Casimir inequalities for a spin-(½, 1) Heisenberg strip with two sites, one triangle and five squares per cell

Each cell n ∈ ℤ has spins aₙ and bₙ of lengths ½ and 1 (ħ = 1), and

H = Σₙ [aₙ·aₙ₊₁ + aₙ·bₙ₊₁ + bₙ·aₙ₊₂ + aₙ·aₙ₊₂ + bₙ·bₙ₊₂].

Bound the ground-state energy per cell, e, in exact rationals by adding angular momenta.

Bounds and percentage ranges are rounded outwards (lower ends down, upper ends up), but a fraction's decimal after ≈ is rounded to the nearest. The gap and percentages come from the printed bounds.

Averaged over n, let x = ⟨aₙ·aₙ₊₁⟩, y = ⟨aₙ·bₙ₊₁ + bₙ·aₙ₊₂⟩/2, z = ⟨aₙ·aₙ₊₂⟩ and u = ⟨bₙ·bₙ₊₂⟩, so that e = x + 2y + z + u. A block here is two groups of spins, with one coupling inside each and one between them. The pairs in a group of total length A add up to [A(A + 1) − Σs(s + 1)]/2, and groups of lengths A ≥ B have a scalar product in [−B(A + 1), AB]. A block's lowest level, averaged over its images under the lattice's symmetries, is a linear inequality on the means, and a linear program combines these.

Single bonds give x ≥ −3/4, y ≥ −1, z ≥ −3/4 and u ≥ −2, so e ≥ −3/4 − 2 − 3/4 − 2 = −11/2 = −5.5.

Blocks of three spins:
- (a₁ + a₂ + a₃)² ≥ 3/4 (spin ½ or more) puts its three pairs' sum at or above (3/4 − 3×3/4)/2, so 2x + z ≥ −3/4 (the last optimum had −9/4).
- a₃·(b₁ + b₄) ≥ −½×(2 + 1), so y ≥ −3/4 (was −1).
- a₃·(a₁ + b₁) ≥ −½×(3/2 + 1), so y + z ≥ −5/4 (was −7/4).
- b₃·(b₁ + b₅) ≥ −1×(2 + 1), so u ≥ −3/2 (was −2).
Then e = (1/2)(2x + z) + (3/2)y + (1/2)(y + z) + u ≥ −3/8 − 9/8 − 5/8 − 3/2 = −29/8 = −3.625. An optimal point is x = −1/8, y = −3/4, z = −1/2, u = −3/2.

Blocks of four spins:
- a₃·(a₁ + b₁ + b₄) ≥ −½×(5/2 + 1), so 2y + z ≥ −7/4 (was −2).
- b₃·(b₁ + a₂ + b₅) ≥ −1×(5/2 + 1), so y + 2u ≥ −7/2 (was −15/4).
Then e = (1/2)(2x + z) + (1/2)y + (1/2)(2y + z) + (1/2)(y + 2u) ≥ −3/8 − 3/8 − 7/8 − 7/4 = −27/8 = −3.375. An optimal point is x = −1/4, y = −3/4, z = −1/4, u = −11/8.

Blocks of five spins:
- b₃·(b₁ + a₂ + a₅ + b₅) ≥ −1×(3 + 1), so y + u ≥ −2 (was −17/8).
Then e = (1/2)(2x + z) + (1/2)(2y + z) + (y + u) ≥ −3/8 − 7/8 − 2 = −13/4 = −3.25. An optimal point is x = −1/4, y = −3/4, z = −1/4, u = −5/4. Such blocks of six gain nothing in x, y, z and u alone.

Bring in the uncoupled p = ⟨aₙ·bₙ + bₙ·aₙ₊₁⟩/2, q = ⟨aₙ·aₙ₊₃⟩, r = ⟨aₙ·bₙ₊₃ + bₙ·aₙ₊₄⟩/2 and t = ⟨bₙ·bₙ₊₄⟩, which must cancel in the end:
- With a₁ + b₂ + a₃ + a₄ of length ½, 3/2 or 5/2, 3 (a₂ + b₄)·(a₁ + b₂ + a₃ + a₄) + 5 (a₁·b₂ + a₁·a₃ + a₁·a₄ + b₂·a₃ + b₂·a₄ + a₃·a₄) is at least −15/4 − 35/4 = −25/2, −45/4 − 5/4 = −25/2 or −63/4 + 45/4 = −9/2, so 11x + 13y + 8z + 3u + 11p + 5q + 3r ≥ −25/2.
- With a₁ + a₂ of length 0 or 1, −b₁·(a₁ + a₂) + a₁·a₂ is at least 0 − 3/4 = −3/4 or −1 + 1/4 = −3/4, so x − 2p ≥ −3/4.
- a₃·(a₁ + b₁ + b₄ + a₅) ≥ −½×(3 + 1), so y + z ≥ −1.
- With b₁ + a₂ + a₅ + b₅ of length 0, 1, 2 or 3, 3 b₃·(b₁ + a₂ + a₅ + b₅) + b₁·a₂ + b₁·a₅ + b₁·b₅ + a₂·a₅ + a₂·b₅ + a₅·b₅ is at least 0 − 11/4 = −11/4, −6 − 7/4 = −31/4, −9 + 1/4 = −35/4 or −12 + 13/4 = −35/4, so 6y + 6u + 2p + q + 2r + t ≥ −35/4.
- With a₄ + b₄ of length ½ or 3/2, −3 a₁·(a₄ + b₄) + a₄·b₄ is at least −3/4 − 1 = −7/4 or −9/4 + 1/2 = −7/4, so p − 3q − 3r ≥ −7/4.
- With b₁ + a₂ and a₅ + b₅ of lengths (½, ½), (½, 3/2), (3/2, ½) or (3/2, 3/2), −3 (b₁ + a₂)·(a₅ + b₅) + b₁·a₂ + 3 a₅·b₅ is at least −3/4 − 1 − 3 = −19/4, −9/4 − 1 + 3/2 = −7/4, −9/4 + 1/2 − 3 = −19/4 or −27/4 + 1/2 + 3/2 = −19/4, so 4p − 3q − 6r − 3t ≥ −19/4.
- a₁·a₄ ≤ ½×½, so q ≤ 1/4.
Then e = (13/363)(11x + 13y + 8z + 3u + 11p + 5q + 3r) + (26/363)(2x + z) + (56/121)(x − 2p) + (233/363)(y + z) + (18/121)(6y + 6u + 2p + q + 2r + t) + (13/363)(p − 3q − 3r) + (6/121)(4p − 3q − 6r − 3t) − (26/363)q ≥ −325/726 − 13/242 − 42/121 − 233/363 − 315/242 − 91/1452 − 57/242 − 13/726 = −4513/1452 ≈ −3.1081. An optimal point is x = −119/484, y = −359/484, z = −125/484, u = −1627/1452, p = 61/242, q = 1/4, r = 101/242, t = 101/121.

All two-group blocks of up to six among nine consecutive spins (ordered a₁, b₁, a₂, …), with 12 unknowns, give e ≥ −2.9331 from 12 inequalities, a separate certificate that is not printed. The uncoupled p, q, r and t were picked with hindsight, by trying subsets of the means in this program's certificate.

From above, take products of blocks in which two groups at full length are coupled to their least total spin. The projection theorem gives the moments, and a bond between blocks has their product. Periods of 1, 2, 3 and 4 cells were searched.
- Single spins, repeated every four cells: point a₁, b₁, a₂, b₂ up and a₃, b₃, a₄, b₄ down. Then x = (2×1/4 − 2×1/4)/4 = 0, y = (2×1/2 − 6×1/2)/8 = −1/4, z = −1/4 and u = −1, so e ≤ −7/4 = −1.75.
- Pairs: nothing lower was found.
- Up to four spins, repeated every four cells: couple a₁ + b₄ (spin 3/2) with b₂ + a₃ (spin 3/2) to a singlet, so that, for example, ⟨a₁·a₃⟩ = −5/12, ⟨b₂·b₄⟩ = −5/3 and ⟨a₁·b₂⟩ = −5/6; likewise a₂ + b₅ with b₃ + a₄. Then x = 0, y = (−4×5/6 + 4×0)/8 = −5/12, z = (−2×5/12 + 2×0)/4 = −5/24 and u = (2×0 − 2×5/3)/4 = −5/6, so e ≤ −15/8 = −1.875.

Numerically, weighted clusters of 10 spins certify e ≥ −2.887 (0.9 s for the best cluster tried), and a matrix-product state of bond dimension 32 certifies e ≤ −2.597 (1 s). The gap between the rational bounds −2.9331 (from all two-group blocks) and −15/8 is 1.06, about 41% of |e| ≈ 2.597. By the numerical bounds, the rational lower bound's own error is 4 to 32% of that gap.

The matrix-product state has x = −0.0740, y = −0.5531, z = −0.2664, u = −1.1510, p = 0.2997, q = 0.1259, r = 0.3964 and t = 0.5518 (uncertified). Its excess over −4513/1452, which includes its own error, is the sum of each inequality's slack times its multiplier:

inequality | slack | multiplier | product
11x + 13y + 8z + 3u + 11p + 5q + 3r ≥ −25/2 | 4.0269 | 13/363 | 0.1442
2x + z ≥ −3/4 | 0.3356 | 26/363 | 0.0240
x − 2p ≥ −3/4 | 0.0766 | 56/121 | 0.0355
y + z ≥ −1 | 0.1805 | 233/363 | 0.1159
6y + 6u + 2p + q + 2r + t ≥ −35/4 | 0.5953 | 18/121 | 0.0886
p − 3q − 3r ≥ −7/4 | 0.4828 | 13/363 | 0.0173
4p − 3q − 6r − 3t ≥ −19/4 | 1.5373 | 6/121 | 0.0762
q ≤ 1/4 | 0.1241 | 26/363 | 0.0089

These products, from the rounded means, add up to 0.5106.

With coupling J on the u bonds, e = x + 2y + z + Ju. Keep to coupled pairs. Other blocks can then be used too:
- a₃·(a₁ + a₅) ≥ −½×(1 + 1), so z ≥ −1/2.

J | optimal x, y, z, u | e ≥
0 to 3/2 | −1/4, −3/4, −1/4, −5/4 | −2 − (5/4)J
3/2 to 4 | −1/8, −1/2, −1/2, −3/2 | −13/8 − (3/2)J